A separable force with a repulsive part

(a) An s wave u(r), with u(0) = 0, has the energy ∫u′² − g(∫Au)² + h(∫Bu)², where A = e^(−r), B = e^(−3r), g = 8 and h = 6. Enclose its lowest energy E₀.
(b) As in (a), with h = 24.

Bounds are rounded outwards (lower ones down, upper ones up), and the test's values are rounded towards 1. Gaps and percentages come from the rounded numbers as printed.

(a) Dropping both positive terms, E₀ ≥ −g∫A² = −8(1/2) = −4. To keep the kinetic energy, let [·, ·] be the form of the inverse of κ² − d²/dr², so that [e^(−ar), e^(−br)] = 1/((a + b)(a + κ)(b + κ)). By Cauchy–Schwarz, E₀ ≥ −κ² exactly when g([A, A] − [A, B]²/(1/h + [B, B])) ≤ 1.

Without the repulsion, κ = 9/8 passes, as g[A, A] = 8(32/289) = 256/289 ≤ 1. So E₀ ≥ −81/64.

At κ = 1, [A, A] = 1/8, [A, B] = 1/32 and [B, B] = 1/96. The test gives 8(1/8 − (1/32)²/(17/96)) ≤ 0.956, so E₀ ≥ −1.

At κ = 9/10, [A, A] = 50/361, [A, B] = 25/741 and [B, B] = 50/4563. The test gives 8(50/361 − (25/741)²/(1621/9126)) ≥ 1.056, so E₀ < −81/100.

So −1.000 ≤ E₀ ≤ −0.810, a gap of 21% of the binding energy. Numerically (uncertified) E₀ ≈ −0.9109. On the same scale the lower bounds −4.000, −1.266 and −1.000 miss it by 339%, 39% and 9.8%, and the upper by 11%.

(b) Dropping both positive terms, E₀ ≥ −g∫A² = −8(1/2) = −4.

Without the repulsion, κ = 9/8 passes, as g[A, A] = 8(32/289) = 256/289 ≤ 1. So E₀ ≥ −81/64.

At κ = 5/6, [A, A] = 18/121, [A, B] = 9/253 and [B, B] = 6/529. The test gives 8(18/121 − (9/253)²/(673/12696)) ≤ 0.99911, so E₀ ≥ −25/36.

At κ = 4/5, [A, A] = 25/162, [A, B] = 25/684 and [B, B] = 25/2166. The test gives 8(25/162 − (25/684)²/(461/8664)) ≥ 1.033, so E₀ < −16/25.

So −0.6945 ≤ E₀ ≤ −0.6400, a gap of 7.9% of the binding energy. Numerically (uncertified) E₀ ≈ −0.69297. On the same scale the lower bounds −4.0000, −1.2657 and −0.6945 miss it by 477%, 83% and 0.22%, and the upper by 7.6%.